Lower bounds from smaller clusters, for a negative biexciton with hole masses 5 and 3 and electron masses 5, 2 and 1

Five point charges move in continuous three-dimensional space, with H = Σ pᵢ²/2mᵢ + Σᵢ<ⱼ qᵢqⱼ/rᵢⱼ and ħ = 1. Particles 1 to 5 have charges +1, −1, +1, −1, −1 and masses 5, 5, 3, 2, 1. E is the bottom of the spectrum, at zero total momentum. Labels such as 12 name groups of particles. Bound E by splitting H.

Bounds are rounded outwards (lower ones down, upper ones up). Gaps, and percentages of them, come from the printed numbers.

If H is split into pieces, E is at least the sum of their ground energies. An attraction −g/r with kinetic energy νk²/2, where the momentum k is conjugate to the separation, has the ground energy −g²/(2ν). An isolated pair has ν = 1/mᵢ + 1/mⱼ:
attracting pairs | g | ν | energy alone
12 | 1 | 0.4 | −1.25
14 | 1 | 0.7 | −5/7
15 | 1 | 1.2 | −5/12
23 | 1 | 8/15 | −0.9375
34 | 1 | 5/6 | −0.6
35 | 1 | 4/3 | −0.375

Drop the repulsions (13, 24, 25, 45) and divide each particle's kinetic energy equally among its attractions. Rounded down, the pairs get ν₁₂ = 1/6; ν₁₄ = 0.3166; ν₁₅ = 17/30; ν₂₃ = 0.2111; ν₃₄ = 0.3611; ν₃₅ = 11/18, so E ≥ −½[1/(1/6) + 1/0.3166 + 1/(17/30) + 1/0.2111 + 1/0.3611 + 1/(11/18)] ≥ −10.0331. Better, particle 1 gives 0.84 to 12 and 0.16 to 14; 2 gives 0.71 to 12 and 0.29 to 23; 3 gives 0.75 to 23 and 0.25 to 34; 4 gives 0.55 to 14 and 0.45 to 34; 5 gives 0.5 to 15 and 0.5 to 35. Then ν₁₂ = 0.31; ν₁₄ = 0.307; ν₁₅ = ν₃₅ = 0.5; ν₂₃ = 0.308; ν₃₄ = 0.3083, and E ≥ −½[1/0.31 + 1/0.307 + 2 × 1/0.5 + 1/0.308 + 1/0.3083] ≥ −8.4868.

At zero total momentum p₁ can be eliminated, and any combination Σcₙpₙ with cⱼ − cᵢ = 1 (and c₁ = 0) is conjugate to the separation of i and j. A semidefinite program picks
k₁₂ = p₂ + 0.614p₃ + 0.411p₄ + 0.429p₅, ν₁₂ = 0.334
k₁₄ = 0.216p₂ + 0.353p₃ + p₄ + 0.238p₅, ν₁₄ = 0.46
k₁₅ = 0.107p₂ + 0.171p₃ + 0.113p₄ + p₅, ν₁₅ = 0.669
k₂₃ = −0.279p₂ + 0.721p₃ + 0.188p₄ + 0.186p₅, ν₂₃ = 0.393
k₃₄ = −0.093p₂ − 0.434p₃ + 0.566p₄ − 0.108p₅, ν₃₄ = 0.492
k₃₅ = −0.043p₂ − 0.218p₃ − 0.051p₄ + 0.782p₅, ν₃₅ = 0.689
To three decimals, Σνk² is 0.399p₂² + 0.533p₃² + 0.698p₄² + 1.197p₅² + 0.399p₂·p₃ + 0.399p₂·p₄ + 0.4p₂·p₅ + 0.399p₃·p₄ + 0.399p₃·p₅ + 0.4p₄·p₅, and twice the kinetic energy is 0.4p₂² + 0.533p₃² + 0.7p₄² + 1.2p₅² + 0.4p₂·p₃ + 0.4p₂·p₄ + 0.4p₂·p₅ + 0.4p₃·p₄ + 0.4p₃·p₅ + 0.4p₄·p₅. Unrounded, the latter minus the former is positive semidefinite. So E ≥ −½[1/0.334 + 1/0.46 + 1/0.669 + 1/0.393 + 1/0.492 + 1/0.689] ≥ −6.3456.

A triple can also keep part of a repulsion. Each takes a positive part of the kinetic form, which fixes its three ν (rounded here, with their shares of the isolated values; the rest of each is spent in triples that lack that pair). Its energy is at least inf (hφ)/φ for its Hamiltonian h and any φ > 0 (Barta). Here log φ is a polynomial of 255 terms in compactified distances, and Bernstein expansions verify the infimum. With optimized shares:
124: potential −0.35/r₁₂ − 0.52/r₁₄ + 0.55/r₂₄, with ν₁₂ = 0.1339 (33%), ν₁₄ = 0.2956 (42%), ν₂₄ = 0.0330 (4.7%). Its pair 12 alone would have −0.4574, and the triple is above −0.46291.
125: potential −0.26/r₁₂ − 0.57/r₁₅ + 0.57/r₂₅, with ν₁₂ = 0.09741 (24%), ν₁₅ = 0.46788 (39%), ν₂₅ = 0.13832 (12%). Its pair 15 alone would have −0.3472, and the triple is above −0.35334.
145: potential −0.21/r₁₄ − 0.31/r₁₅ + 0.37/r₄₅, with ν₁₄ = 0.1203 (17%), ν₁₅ = 0.2621 (22%), ν₄₅ = 0.0502 (3.3%). Its pair 14 alone would have −0.1833, and the triple is above −0.18407.
123: potential −0.39/r₁₂ − 0.45/r₂₃ + 0.51/r₁₃, with ν₁₂ = 0.1571 (39%), ν₂₃ = 0.2092 (39%), ν₁₃ = 0.0061 (1.1%). Its pair 12 alone would have −0.4841, and the triple is above −0.48759.
234: potential −0.32/r₂₃ − 0.41/r₃₄ + 0.45/r₂₄, with ν₂₃ = 0.1686 (32%), ν₃₄ = 0.2768 (33%), ν₂₄ = 0.0150 (2.1%). Its pair 34 alone would have −0.3036, and the triple is above −0.30682.
235: potential −0.23/r₂₃ − 0.43/r₃₅ + 0.43/r₂₅, with ν₂₃ = 0.1136 (21%), ν₃₅ = 0.3939 (30%), ν₂₅ = 0.0888 (7.4%). Its pair 35 alone would have −0.2347, and the triple is above −0.23785.
345: potential −0.3/r₃₄ − 0.45/r₃₅ + 0.63/r₄₅, with ν₃₄ = 0.1826 (22%), ν₃₅ = 0.4108 (31%), ν₄₅ = 0.0456 (3.0%). Its pair 34 alone would have −0.2464, and the triple is above −0.24735.
134: potential −0.27/r₁₄ − 0.29/r₃₄ + 0.34/r₁₃, with ν₁₄ = 0.2009 (29%), ν₃₄ = 0.2285 (27%), ν₁₃ = 0.0009 (0.17%). Its pair 34 alone would have −0.1840, and the triple is above −0.18659.
135: potential −0.12/r₁₅ − 0.12/r₃₅ + 0.15/r₁₃, with ν₁₅ = 0.1394 (12%), ν₃₅ = 0.1394 (10%), ν₁₃ < 0.0001. Its pair 15 alone would have −0.05165, and the triple is above −0.05193.
So E ≥ −0.46291 − 0.35334 − 0.18407 − 0.48759 − 0.30682 − 0.23785 − 0.24735 − 0.18659 − 0.05193 ≥ −2.5185.

From above, 300 correlated Gaussians give E ≤ −1.8529, in ball arithmetic. Relative to that energy:
pieces | E ≥ | gap | seconds
pairs, equal shares | −10.0331 | 441% | –
pairs, tuned shares | −8.4868 | 358% | –
pairs, mixed momenta | −6.3456 | 242% | 0.04
triples | −2.5185 | 36% | 170
Thus −2.5185 ≤ E ≤ −1.8529, from the row for triples. Triples close 85% of the gap that pairs leave.

The rest is uncertified. The triples' own trial energies add up to −2.4927, so up to about 3.9% of their gap comes from bounding them, and the rest from the splitting. With the repulsions dropped, the best triples would give about −6.14. In the Gaussian state the repulsion is 0.454 (13), 0.438 (24), 0.00470 (25) and 0.00470 (45), or 20% of the pairs' gap of 4.4927. Each triple's mean in that state exceeds its bound. The last column is the loss, relative to |E|, of the best splitting without that triple and its copies.
triple | mean | excess, over all copies | loss without it
124 | −0.40713 | 0.05578 | 17%
125 | −0.31325 | 0.04009 | 9.9%
145 | −0.06076 | 0.12331 | 4.4%
123 | −0.45978 | 0.02781 | 19%
234 | −0.24448 | 0.06234 | 11%
235 | −0.08656 | 0.15129 | 6.7%
345 | −0.20028 | 0.04707 | 6.8%
134 | −0.14826 | 0.03833 | 7.1%
135 | 0.06752 | 0.11945 | 1.8%

The relaxations' optimal ⟨1/r⟩, beside the Gaussian state's:
pairs | coupling | pairs' optimum | triples' optimum | Gaussians
12 | −1 | 2.99 | 1.5 | 2.38
13 | +1 | dropped | 0.26 | 0.454
14 | −1 | 2.17 | 0.86 | 0.497
15 | −1 | 1.49 | 0.60 | 0.00470
23 | −1 | 2.54 | 1.1 | 0.555
24 | +1 | dropped | 0.14 | 0.438
25 | +1 | dropped | 0.086 | 0.00470
34 | −1 | 2.03 | 0.77 | 1.17
35 | −1 | 1.45 | 0.59 | 0.00470
45 | +1 | dropped | not resolved | 0.00470